Three qubits on a triangle with XY exchange, and one mode with anisotropic coupling

With Pauli matrices X, Y, Z and an untruncated oscillator a, in units of a's quantum,
H = 0.5(Z₁ + Z₂ + Z₃) − 0.25(X₁X₂ + Y₁Y₂ + X₁X₃ + Y₁Y₃ + X₂X₃ + Y₂Y₃) + a†a + [(0.4(X₁ + X₃) + 0.2i(Y₁ + Y₃) − 0.8X₂ − 0.4iY₂)a† + h.c.].
Bound the ground energy E from below, by sums of squares and by constraints on the ground state's moments.

Bounds are rounded outwards (lower ones down, upper ones up). Gaps and percentages come from the printed numbers, unless stated otherwise.

H is real and commutes with Z₁Z₂Z₃(−1)^(a†a) and the relabelling (3 → 1, 1 → 3). A Ritz state with up to 16 quanta gives E ≤ −2.80034, which is S ≈ 1.30 below the uncoupled level at −1.500. Dropping the square A†A with A = 0.4(X₁ + X₃) + 0.2i(Y₁ + Y₃) − 0.8X₂ − 0.4iY₂ + a leaves −1.2 + 0.66(Z₁ + Z₃) + 1.14Z₂ + 0.39(X₁X₂ + X₂X₃) − 0.09(Y₁Y₂ + Y₂Y₃) − 0.57X₁X₃ − 0.33Y₁Y₃, so E ≥ −3.8604, a gap of 0.82 S.

Any other squares A†A may be dropped too, if what remains acts on the qubits alone. Letting A combine a, a† and qubit operators of the same symmetry gives −2.9499, closing 86% of that gap. Further terms in A, the best pair first, with the runners-up in brackets:
X₁X₃a and X₁X₃a†: −2.8611, 94% closed (in their place, the pair with Z₂a would reach about −2.8695 and that with Z₁Z₃a −2.8873).
Z₂a and Z₂a†: −2.8230, 98% closed (in their place, the pair with X₁Z₂X₃a would reach about −2.8230 and that with Y₁Z₂Y₃a −2.8371).
(i(X₁Y₂a + Y₂X₃a)) and (i(X₁Y₂a† + Y₂X₃a†)): −2.8100, 99% closed (in their place, the pair with (X₁X₂a + X₂X₃a) would reach about −2.8104 and that with Y₁Z₂Y₃a −2.8210).

Pruned and rounded, such a certificate is H = R + Σ Qᵢⱼvᵢ†vⱼ, with Q positive semidefinite and given by its lower triangle:
v = (X₁ + X₃, i(Y₁ + Y₃), X₂, iY₂, X₁X₂X₃, a, a†, Z₂a, Z₂a†),
Q = [0.201; −0.002, 0.069; −0.225, −0.008, 0.409; 0.047, −0.159, −0.166, 0.506; −0.005, 0.066, 0.017, −0.175, 0.069; 0.339, 0.109, −0.446, −0.142, 0.095, 0.779; 0.061, −0.091, −0.092, 0.258, −0.095, −0.035, 0.149; 0, 0.045, 0.021, −0.131, 0.048, 0.067, −0.067, 0.036; 0, 0.045, 0.021, −0.131, 0.048, 0.067, −0.067, 0.035, 0.036].
Expanding reproduces H's terms with oscillators, for example:
X₁a: 0.339 + 0.061 = 0.4
iY₁a: −0.109 − 0.091 = −0.2
X₂a: −0.446 − 0.092 − 0.131 − 0.131 = −0.8
iY₂a: −0.021 + 0.021 + 0.142 + 0.258 = 0.4
a†a: 0.779 + 0.149 + 0.036 + 0.036 = 1
iY₁Z₂a: −0.045 + 0.045 = 0
X₁X₂X₃a: 0.095 − 0.095 = 0
iX₁Y₂X₃a: −0.048 + 0.048 = 0
a²: −0.035 + 0.035 = 0
Z₂a²: 0.067 − 0.067 = 0
What remains is R = −1.709 + 0.496(Z₁ + Z₃) + 0.302Z₂ + 0.21(X₁X₂ + X₂X₃) + 0.068(Y₁Y₂ + Y₂Y₃) − 0.686X₁X₃ − 0.388Y₁Y₃ + 0.132(X₁X₂Z₃ + Z₁X₂X₃) − 0.35X₁Z₂X₃, whose lowest eigenvalue gives E ≥ −3.005. This short version closes 81% of the first gap.

Allowing every A that is linear in the oscillator is the same as minimizing ⟨H⟩ over moments of degree 2 with all ⟨A†A⟩ ≥ 0, and gives −2.8068. An eigenstate also has ⟨[H, O]⟩ = 0, which that optimum violates. Of the most violated cases, these four gain most, with shares from unrounded bounds:
[H, Y₁X₂Y₃a] = −0.2i(Y₁X₂ + X₂Y₃) + 0.8Y₁Y₃ + 0.4i(Y₁X₂Z₃ + Z₁X₂Y₃) − 0.4Y₁Z₂Y₃ + 0.5i(Y₁Z₂a − Y₁Z₃a − Z₁Y₃a + Z₂Y₃a) − i(X₁X₂Y₃a + Y₁X₂X₃a − Y₁Y₂Y₃a) − Y₁X₂Y₃a + 0.8i(Y₁X₂Z₃a² + Y₁X₂Z₃a†a + Z₁X₂Y₃a² + Z₁X₂Y₃a†a) + 0.8(Y₁Z₂Y₃a² − Y₁Z₂Y₃a†a) has the mean −0.051. Imposed alone, it closes 8.2% of what is left.
[H, X₁Y₂Y₃a] = −0.2iX₁Y₂ + 0.4iX₁Y₃ − 0.4Y₂Y₃ + 0.4iX₁Y₂Z₃ − 0.8iX₁Z₂Y₃ + 0.2Z₁Y₂Y₃ + 0.5i(Z₁Y₂a + Z₁Y₃a − Y₂Z₃a − Z₂Y₃a) − i(X₁X₂Y₃a + X₁Y₂X₃a − Y₁Y₂Y₃a) − X₁Y₂Y₃a + 0.8i(X₁Y₂Z₃a² + X₁Y₂Z₃a†a) − 1.6i(X₁Z₂Y₃a² + X₁Z₂Y₃a†a) − 0.4(Z₁Y₂Y₃a² − Z₁Y₂Y₃a†a) has the mean −0.045. Imposed alone, it closes 8.0% of what is left.
[H, X₁X₂X₃a] = −0.4(X₁X₂ + X₂X₃) + 0.8X₁X₃ + 0.2(X₁X₂Z₃ + Z₁X₂X₃) − 0.4X₁Z₂X₃ − X₁X₂X₃a + i(X₁X₂Y₃a + X₁Y₂X₃a + Y₁X₂X₃a) − 0.4(X₁X₂Z₃a² − X₁X₂Z₃a†a + Z₁X₂X₃a² − Z₁X₂X₃a†a) + 0.8(X₁Z₂X₃a² − X₁Z₂X₃a†a) has the mean 0.032. Imposed alone, it closes 5.9% of what is left.
[H, X₁Z₃a] = −0.4Z₃ − 0.2(X₁X₃ − Z₁Z₃) − 0.4iX₁Y₃ + 0.8X₁X₂Z₃ + 0.4iX₁Y₂Z₃ + 0.5iY₃a − X₁Z₃a + iY₁Z₃a + 0.5i(X₁X₂Y₃a − X₁Y₂X₃a + Z₁Y₂Z₃a) + 0.4(X₁X₃a² − X₁X₃a†a − Z₁Z₃a² + Z₁Z₃a†a) − 0.8i(X₁Y₃a² + X₁Y₃a†a) has the mean 0.026. Imposed alone, it closes 4.9% of what is left.
A ground state has ⟨O†[H, O]⟩ ≥ 0 as well, since O cannot lower its energy. One case limits the fourth moment:
O = a²: ⟨0.8(X₁a†²a + X₃a†²a) + 0.4i(Y₁a†²a + Y₃a†²a) − 1.6X₂a†²a − 0.8iY₂a†²a + 2a†²a²⟩ ≤ 0.

In the table O runs over the products whose commutator fits the degree, and ⟨Oᵢ†[H, Oⱼ]⟩ is a positive matrix. A row keeps the bound from a subset of its constraints if that came out higher.
constraints | moments | lower bound | gap/S | time
degree 2: squares | 67 | −2.8068 | 0.0050 | 20 ms
and [H, O] | 67 | −2.8014 | 8.2e-4 | 30 ms
and O†[H, O] | 67 | −2.8014 | 8.2e-4 | 90 ms
degree 4: squares alone | 161 | −2.8068 | 0.0050 | 0.2 s
and O†[H, O] for O = a² | 161 | −2.8036 | 0.0025 | 0.1 s
and [H, O] | 161 | −2.80077 | 3.3e-4 | 0.1 s
and O†[H, O] | 161 | −2.80077* | 3.3e-4 | 2 s
*Proved, but the solver was too inaccurate to tell whether these constraints give more.
Squares of degree 4 alone gain nothing, as their quartic terms cannot cancel. The solver's residuals are bounded with the ground state's ‖aᵏψ‖ ≤ 2.4ᵏ, which follows from taking those powers for O.

With ⟨H⟩ held below the Ritz bound, the sixth row encloses these moments of the equal mixture of ground states:
moment | first row's optimum (uncertified) | proved
⟨Z₁⟩ | −0.494 | [−0.499, −0.492]
⟨Z₂⟩ | −0.384 | [−0.395, −0.389]
⟨X₁X₂⟩ | −0.728 | [−0.720, −0.712]
⟨Y₁Y₂⟩ | 0.018 | [0.011, 0.014]
⟨X₁X₃⟩ | 0.660 | [0.654, 0.663]
⟨Y₁Y₃⟩ | 0.124 | [0.124, 0.126]
⟨X₁a⟩ | −1.146 | [−1.14, −1.11]
⟨iY₁a⟩ | 0.160 | [0.152, 0.156]
⟨X₂a⟩ | 1.209 | [1.17, 1.19]